A local average in the hard-core lattice gas on a two-dimensional net with coordination 4

The infinite net has sites A, B and C in each cell (x,y). The bonds are A–B, A–B(−1,0), A–C, A–C(0,−1), B–C, B–C(0,−1) and their translates, where a bare letter means cell 0. Each site holds n = 0 or 1 particles. The Boltzmann weight has a factor (1 − nᵢnⱼ) for each bond and (1/4)^nᵢ for each site. Bound ⟨nᵢ⟩ on site C, averaged over the lattice's symmetries, in any periodic Gibbs state.

Bounds are rounded outwards (lower ones down, upper ones up), and the gaps between them come from the printed numbers.

Averaging over lattice symmetries keeps a state Gibbs. In a Gibbs state any finite set of free sites has Boltzmann probabilities given its boundary (the Dobrushin–Lanford–Ruelle equations), but the boundary's distribution is unknown. So any quantity's average lies between its least and greatest conditional mean, and terms that average to zero by symmetry may be added to it first. The tables give these conditional means, with one boundary state for each distinct row of means, and in each ⟨X⟩ is the wanted average. Boundary states that break an exclusion, or leave the free sites no allowed state, cannot occur and are left out.

Let site 0 = C be free, with the boundary 1 = A, 2 = A(0,1), 3 = B, 4 = B(0,1). Take X = n₀.
boundary | odds 0:1 | X
0000 | 4:1 | 1/5
0001 | 1:0 | 0
X is least at 0001, so ⟨X⟩ ≥ 0. X is greatest at 0000, so ⟨X⟩ ≤ 1/5.

Let sites 0 = C(0,−1) and 1 = A be free, with the boundary 2 = A(0,−1), 3 = B(0,−1), 4 = B, 5 = B(−1,0), 6 = C. Take X = n₀, Y = n₁, V = (n₂ + n₃ + n₄ + n₅)/4 and W = n₅. By symmetry ⟨Y⟩ = ⟨V⟩ and ⟨Y⟩ = ⟨W⟩.
boundary | odds 00:01:10 | X | Y | V | W | X − (8/11)(Y − V) + (3/11)(Y − W) | X − (2/5)(Y − V) + (3/5)(Y − W)
00000 | 4:1:1 | 1/6 | 1/6 | 0 | 0 | 1/11 | 1/5
00001 | 4:0:1 | 1/5 | 0 | 0 | 0 | 0.200 | 1/5
00010 | 4:0:1 | 1/5 | 0 | 1/4 | 1 | 0.109 | −0.300
00100 | 1:0:0 | 0 | 0 | 1/4 | 0 | 0.182 | 0.100
00110 | 1:0:0 | 0 | 0 | 1/2 | 1 | 1/11 | −0.400
01000 | 4:1:0 | 0 | 1/5 | 1/4 | 0 | 1/11 | 0.140
01100 | 1:0:0 | 0 | 0 | 1/2 | 0 | 0.364 | 1/5
01110 | 1:0:0 | 0 | 0 | 3/4 | 1 | 0.273 | −0.300
X − (8/11)(Y − V) + (3/11)(Y − W) is least at 00000, 00110 and 01000, so ⟨X⟩ ≥ 1/11. X − (2/5)(Y − V) + (3/5)(Y − W) is greatest at 00000, 00001 and 01100, so ⟨X⟩ ≤ 1/5.

Let sites 0 = C(0,−1), 1 = A and 2 = C be free, with the boundary 3 = A(0,−1), 4 = B(0,−1), 5 = B, 6 = B(−1,0), 7 = A(0,1), 8 = B(0,1). Take X = (n₀ + n₂)/2, Y = n₁, V = (n₃ + n₄ + n₅ + n₆ + n₇ + n₈)/6 and W = n₆. By symmetry ⟨Y⟩ = ⟨V⟩ and ⟨Y⟩ = ⟨W⟩.
boundary | odds 000:001:010:100:101 | X | Y | V | W | X − (5/8)(Y − V) + (2/19)(Y − W) | X − (7/24)(Y − V) + (4/39)(Y − W)
000000 | 16:4:4:4:1 | 5/29 | 4/29 | 0 | 0 | 111/1102 | 331/2262
000001 | 4:0:1:1:0 | 1/12 | 1/6 | 1/6 | 0 | 0.101 | 0.100
000100 | 16:4:0:4:1 | 1/5 | 0 | 1/6 | 1 | 0.199 | 0.146
000101 | 4:0:0:1:0 | 1/10 | 0 | 1/3 | 1 | 0.203 | 0.095
001000 | 1:0:0:0:0 | 0 | 0 | 1/6 | 0 | 0.104 | 0.049
001001 | 1:0:0:0:0 | 0 | 0 | 1/3 | 0 | 0.208 | 0.097
001100 | 1:0:0:0:0 | 0 | 0 | 1/3 | 1 | 0.103 | −0.005
001101 | 1:0:0:0:0 | 0 | 0 | 1/2 | 1 | 0.207 | 0.043
010001 | 4:0:1:0:0 | 0 | 1/5 | 1/3 | 0 | 0.104 | 0.059
011001 | 1:0:0:0:0 | 0 | 0 | 1/2 | 0 | 0.313 | 0.146
011101 | 1:0:0:0:0 | 0 | 0 | 2/3 | 1 | 0.311 | 0.092
X − (5/8)(Y − V) + (2/19)(Y − W) is least at 000000, so ⟨X⟩ ≥ 111/1102. X − (7/24)(Y − V) + (4/39)(Y − W) is greatest at 000000, so ⟨X⟩ ≤ 331/2262.

Let sites 0 = C(0,−1), 1 = A and 2 = B be free, with the boundary 3 = A(0,−1), 4 = B(0,−1), 5 = B(−1,0), 6 = C, 7 = A(1,0). Take X = n₀, Y = (n₁ + n₂)/2, V = (n₃ + n₄)/2 and W = (n₅ + n₇)/2. By symmetry ⟨Y⟩ = ⟨V⟩ and ⟨Y⟩ = ⟨W⟩.
boundary | odds 000:001:010:100 | X | Y | V | W | X − (6/19)(Y − V) + (1/19)(Y − W) | X − (1/3)(Y − V) + (1/2)(Y − W)
00000 | 4:1:1:1 | 1/7 | 1/7 | 0 | 0 | 2/19 | 0.167
00001 | 4:0:1:1 | 1/6 | 1/12 | 0 | 1/2 | 0.118 | −0.069
00010 | 4:0:0:1 | 1/5 | 0 | 0 | 0 | 0.200 | 1/5
00011 | 4:0:0:1 | 1/5 | 0 | 0 | 1/2 | 0.174 | −0.050
00101 | 4:0:0:1 | 1/5 | 0 | 0 | 1 | 0.147 | −0.300
01000 | 4:1:1:0 | 0 | 1/6 | 1/2 | 0 | 0.114 | 0.194
01001 | 4:0:1:0 | 0 | 1/10 | 1/2 | 1/2 | 2/19 | −0.067
01010 | 1:0:0:0 | 0 | 0 | 1/2 | 0 | 0.158 | 0.167
01011 | 1:0:0:0 | 0 | 0 | 1/2 | 1/2 | 0.132 | −0.083
01101 | 1:0:0:0 | 0 | 0 | 1/2 | 1 | 2/19 | −0.333
X − (6/19)(Y − V) + (1/19)(Y − W) is least at 00000, 01001 and 01101, so ⟨X⟩ ≥ 2/19. X − (1/3)(Y − V) + (1/2)(Y − W) is greatest at 00010, so ⟨X⟩ ≤ 1/5.

Using every such identity gives a linear program for the boundary states' probabilities. Each row below adds one set of free sites, which replaces any that it contains. Gaps are relative to |⟨nᵢ⟩|, which is 0.119 at the last row's midpoint.
region added | unknowns | ⟨nᵢ⟩ ≥ | ⟨nᵢ⟩ ≤ | gap | time
each single site | 12 | 0.076 | 0.162 | 72% | 0.01 s
A, B | 13 | 0.084 | 0.162 | 66% | <0.01 s
C(0,−1), A | 27 | 0.110 | 0.122 | 10% | 0.02 s
B(−1,0), A | 38 | 0.110 | 0.122 | 10% | 0.03 s
C(0,−1), A, B | 25 | 0.111 | 0.122 | 9.2% | 0.01 s
C(0,−1), A, C | 49 | 0.1162 | 0.1216 | 4.5% | 0.03 s
C(0,−1), A, B, C | 25 | 0.1162 | 0.1216 | 4.5% | 0.01 s
A, B, C, A(0,1), B(0,1) | 49 | 0.1175 | 0.1216 | 3.4% | 0.02 s
C(0,−1), A, B, C, A(0,1), B(0,1) | 63 | 0.1176 | 0.1195 | 1.6% | 0.03 s
C(0,−1), A, B, C, A(0,1), B(0,1), C(0,1) | 54 | 0.1177 | 0.1195 | 1.5% | 0.02 s

In row 10, the range is [0.0999, 0.2001] from one region and its own symmetries alone, [0.1177, 0.1203] with identities between single sites and [0.1177, 0.1195] with those between pairs. The largest shifts, in total variation, that each neighbour alone can cause in a site's distribution sum to as much as 4×1/5 = 0.800, so Dobrushin's criterion proves the Gibbs state unique. With the weight (1/4)^(nᵢ) changed to w^(nᵢ), row 10 gives [0.0679, 0.0682] at w = 1/10, [0.0943, 0.0950] at w = 1/6, [0.1454, 0.1507] at w = 2/5 and [0.1680, 0.1796] at w = 3/5.